A particle on a graph of six sites and seven bonds with three leads

A particle hops with amplitude −1 along the bonds 1–2, 1–3, 2–3, 3–4, 3–5, 4–6, 5–6, and along semi-infinite chains: one at site 1, one at site 2 and one at site 5. The graph's sites have energies ε, and the chains' sites 0. Is the bottom of the spectrum, E₀, a bound state below the band edge −2?
  (a) ε = (0, 0, 2, 2, 0, 1)
  (b) ε = (1, 1, 1, 1, −1, 1)
  (c) ε = (0, 0, 0, 0, 0, 0)
  (d) ε = (0, 0, 2, 1, 3, 1)

Bounds are rounded outwards (lower ones down, upper ones up). Percentages come from the rounded numbers as printed.

(a) No hopping is positive, so for any positive ψ, H minus the ratios Hψ/ψ is a sum of squares. The least ratio is therefore a lower bound, even if ψ is not normalizable. Let ψ change by a factor x with each step out along a chain, where the ratio is then −x − 1/x. With x = 3/5 and ψ = (18, 18, 12, 4, 11, 5), Hψ on the graph is
  −18 − 12 − 54/5 = −204/5, −18 − 12 − 54/5 = −204/5, 24 − 18 − 18 − 4 − 11 = −27, 8 − 12 − 5 = −9, −12 − 5 − 33/5 = −118/5, 5 − 4 − 11 = −10
The least ratio is −34/15 there and −34/15 outside, so E₀ ≥ −34/15 ≥ −2.2667.

For an upper bound, take x = 3/5 and ψ = (9, 9, 6, 2, 5, 2). A chain at site i has the amplitudes ψᵢx, ψᵢx², …, which add ψᵢ²x²/(1 − x²) to the squared norm and −2ψᵢ²x/(1 − x²) to the energy. Over the chains Σψᵢ² = 187, so ⟨H⟩ = [−2(81 + 54 + 54 + 12 + 30 + 4 + 10) + 72 + 8 + 4 − 187·(15/8)]/[231 + 187·(9/16)] ≤ −2.2506. As that is below −2, the particle binds.

Hence −2.2667 ≤ E₀ ≤ −2.2506, a gap of 6.4% of the trial state's binding energy (2.2506 − 2 = 0.2506). Numerically (uncertified) E₀ ≈ −2.2515, so the lower bound has 94% of the slack.

(b) With x = 6/11 and ψ = (7, 7, 13, 7, 24, 9), Hψ is
  7 − 7 − 13 − 42/11 = −185/11, 7 − 7 − 13 − 42/11 = −185/11, 13 − 7 − 7 − 7 − 24 = −32, 7 − 13 − 9 = −15, −24 − 13 − 9 − 144/11 = −650/11, 9 − 7 − 24 = −22
The least ratio is −325/132 there and −157/66 outside, so E₀ ≥ −325/132 ≥ −2.4622.

For an upper bound, take x = 1/2 and ψ = (2, 2, 4, 2, 8, 3). Over the chains Σψᵢ² = 72, so ⟨H⟩ = [−2(4 + 8 + 8 + 8 + 32 + 6 + 24) + 4 + 4 + 16 + 4 − 64 + 9 − 72·(4/3)]/[101 + 72·(1/3)] = −2.424. As that is below −2, the particle binds.

Hence −2.4622 ≤ E₀ ≤ −2.424, a gap of 9.0% of the trial state's binding energy (2.424 − 2 = 0.424). Numerically E₀ ≈ −2.4266, so the lower bound has 93% of the slack.

(c) With x = 4/9 and ψ = (17, 17, 22, 12, 14, 10), Hψ is
  −17 − 22 − 68/9 = −419/9, −17 − 22 − 68/9 = −419/9, −17 − 17 − 12 − 14 = −60, −22 − 10 = −32, −22 − 10 − 56/9 = −344/9, −12 − 14 = −26
The least ratio is −419/153 there and −97/36 outside, so E₀ ≥ −419/153 ≥ −2.7386.

For an upper bound, take x = 3/7 and ψ = (7, 7, 9, 5, 6, 4). Over the chains Σψᵢ² = 134, so ⟨H⟩ = [−2(49 + 63 + 63 + 45 + 54 + 20 + 24) − 134·(21/20)]/[256 + 134·(9/40)] ≤ −2.7143. As that is below −2, the particle binds.

Hence −2.7386 ≤ E₀ ≤ −2.7143, a gap of 3.4% of the trial state's binding energy (2.7143 − 2 = 0.7143). Numerically E₀ ≈ −2.7158, so the lower bound has 94% of the slack.

(d) With x = 7/11 and ψ = (26, 26, 15, 6, 5, 4), Hψ is
  −26 − 15 − 182/11 = −633/11, −26 − 15 − 182/11 = −633/11, 30 − 26 − 26 − 6 − 5 = −33, 6 − 15 − 4 = −13, 15 − 15 − 4 − 35/11 = −79/11, 4 − 6 − 5 = −7
The least ratio is −633/286 there and −170/77 outside, so E₀ ≥ −633/286 ≥ −2.2133.

For an upper bound, take x = 2/3 and ψ = (9, 9, 5, 2, 1, 1). Over the chains Σψᵢ² = 163, so ⟨H⟩ = [−2(81 + 45 + 45 + 10 + 5 + 2 + 1) + 50 + 4 + 3 + 1 − 163·(12/5)]/[193 + 163·(4/5)] = −508/231 ≤ −2.1991. As that is below −2, the particle binds.

Hence −2.2133 ≤ E₀ ≤ −2.1991, a gap of 7.1% of the trial state's binding energy (2.1991 − 2 = 0.1991). Numerically E₀ ≈ −2.2017, so the lower bound has 82% of the slack.